Charge transfer with three strictly correlated electrons on 9 sites of a triangular lattice

A finite lattice model has three electrons, at most one per site. Along two unit vectors at 60°, the sites are A (6,0), B (3,1), C (5,1), D (1,2), E (2,2), F (3,2), G (4,2), H (0,3), J (3,3):

           A
      B   C
   D E F G
  H     J

The gate-screened pair energy 200(1/r − 1/√(r² + 36)) is rounded to w = 167, 83, 68, 45, 37, 29, 27, 19, 13 at squared distances r² = 1, 3, 4, 7, 9, 12, 13, 19, 27. For 0 ≤ x ≤ 0.5 the mean occupations are ρ = A 0.2, B 0.6 − x, C 0.3, D 0.5 − x, E 0.4, F 0.8 − x, G 0.1 + x, H x, J 0.1 + x. A plan is a mixture of configurations (lists of occupied sites) with these means, and V(x) is the least mean repulsion of any plan.

The pair energies are
   B   C  D   E   F   G   H   J
A 45 167 19  29  45  68  13  37
B     68 83 167 167  83  45  68
C        27  45  83 167  19  68
D           167  68  37 167  45
E               167  68  83  83
F                   167  45 167
G                        27 167
H                            37

Lower bounds. For a potential u on the sites, let c be the least of repulsion minus summed u over the 84 configurations. Averaging over a plan gives V(x) ≥ c + Σ u_i ρ_i(x), a line of slope u_G + u_H + u_J − u_B − u_D − u_F. Each u below is optimal at the stated x, and a configuration that attains c is in brackets.
1. At x = 0, u = (0, 194, 54, 61, 178, 265, 148, 0, 143) has c = 257 − 459 = −202 (ABF) and Σuρ = 475.4 − 229x, so V ≥ 273.4 − 229x.
2. At x = 0.5, u = (11, 75, 58, 18, 74, 159, 167, 0, 151) has c = 150 − 237 = −87 (ABJ) and Σuρ = 262.2 + 66x, so V ≥ 175.2 + 66x.
3. Lines 1 and 2 cross at x ≈ 0.33, where u = (0, 158, 54, 33, 150, 242, 148, 0, 143) has c = 150 − 301 = −151 (ABJ) and Σuρ = 410.2 − 142x, so V ≥ 259.2 − 142x.
4. Lines 1 and 3 cross at x ≈ 0.16, where u = (0, 179, 54, 46, 163, 250, 148, 0, 143) has c = 257 − 429 = −172 (ABF) and Σuρ = 440.9 − 184x, so V ≥ 268.9 − 184x.
5. Lines 2 and 3 cross at x ≈ 0.40, where u = (11, 90, 58, 33, 89, 174, 167, 0, 151) has c = 150 − 252 = −102 (ABJ) and Σuρ = 296.7 + 21x, so V ≥ 194.7 + 21x.
6. Lines 3 and 4 cross at x ≈ 0.23, where u = (0, 171, 54, 46, 163, 242, 148, 0, 143) has c = 150 − 314 = −164 (ABJ) and Σuρ = 429.7 − 168x, so V ≥ 265.7 − 168x.
7. Lines 3 and 5 cross at x ≈ 0.40, where u = (0, 144, 47, 33, 143, 228, 141, 0, 136) has c = 150 − 280 = −130 (ABJ) and Σuρ = 384.3 − 128x, so V ≥ 254.3 − 128x.

Upper bounds. At both ends, and wherever the highest line changes, a plan attains it:
x = 0: 0.3 BDF + 0.2 CEF + 0.1 ABF + 0.1 AEF + 0.1 BDJ + 0.1 BEG + 0.1 CDF costs 0.3·318 + 0.2·295 + 0.1·257 + 0.1·241 + 0.1·196 + 0.1·318 + 0.1·178 = 273.4.
Lines 1 and 4, x = 4.5/45 = 0.1: 0.2 BDJ + 0.2 CEF + 0.1 ABF + 0.1 AEF + 0.1 BEG + 0.1 BFH + 0.1 CDF + 0.1 DFG costs 0.2·196 + 0.2·295 + 0.1·257 + 0.1·241 + 0.1·318 + 0.1·257 + 0.1·178 + 0.1·272 = 250.5.
Lines 4 and 6, x = 3.2/16 = 0.2: 0.2 AEF + 0.2 CEF + 0.2 DFG + 0.1 BCJ + 0.1 BDJ + 0.1 BGH + 0.1 BHJ costs 0.2·241 + 0.2·295 + 0.2·272 + 0.1·204 + 0.1·196 + 0.1·155 + 0.1·150 = 232.1.
Lines 6 and 3, x = 6.5/26 = 0.25: 0.25 DFG + 0.2 AEF + 0.15 BHJ + 0.1 BCJ + 0.1 BGH + 0.1 CEF + 0.1 CEJ costs 0.25·272 + 0.2·241 + 0.15·150 + 0.1·204 + 0.1·155 + 0.1·295 + 0.1·196 = 223.7.
Lines 3 and 7, x = 4.9/14 = 0.35: 0.3 CEJ + 0.2 FGH + 0.15 DFG + 0.1 ABJ + 0.1 AEF + 0.1 BGH + 0.05 BHJ costs 0.3·196 + 0.2·239 + 0.15·272 + 0.1·150 + 0.1·241 + 0.1·155 + 0.05·150 = 209.5.
Lines 7 and 5, x = 59.6/149 = 0.4: 0.3 CEJ + 0.3 FGH + 0.1 ABJ + 0.1 AEJ + 0.1 BGH + 0.1 DFG costs 0.3·196 + 0.3·239 + 0.1·150 + 0.1·149 + 0.1·155 + 0.1·272 = 203.1.
Lines 5 and 2, x = 19.5/45 = 13/30: 11/30 FGH + 0.3 CEJ + 0.1 ABJ + 1/15 AEJ + 1/15 BGH + 1/15 DGJ + 1/30 AEG costs (11/30)·239 + 0.3·196 + 0.1·150 + (1/15)·149 + (1/15)·155 + (1/15)·249 + (1/30)·165 = 203.8.
x = 0.5: 0.3 CEJ + 0.3 FGH + 0.2 GHJ + 0.1 ABJ + 0.1 AEG costs 0.3·196 + 0.3·239 + 0.2·231 + 0.1·150 + 0.1·165 = 208.2.
Mixing neighbouring plans attains it in between, so V is exact throughout. Its greatest sag below its end-to-end chord is 18.26, and relative to that the largest gap was 81% with 2 lines, 16% with 3, 7.3% with 4 and 3.5% with 5 or 6.

At a kink two potentials are optimal, so their difference stops a combination of counts n from fluctuating:
x | slope | in every optimal plan
0.1 | −229 → −184 | n(BDEF) = 2
0.2 | −184 → −168 | n(BF) = 1
0.25 | −168 → −142 | n(BDE) = 1
0.35 | −142 → −128 | n(ADH) − n(BF) = 0
0.4 | −128 → 21 | 80n(G) + 69n(J) + 65n(AC) + 54n(DH) = 134, and also n(GJ) = 1
13/30 | 21 → 66 | n(BDEF) = 1
For any bias b between −128 and 21, V(x) − bx is least at x = 0.4.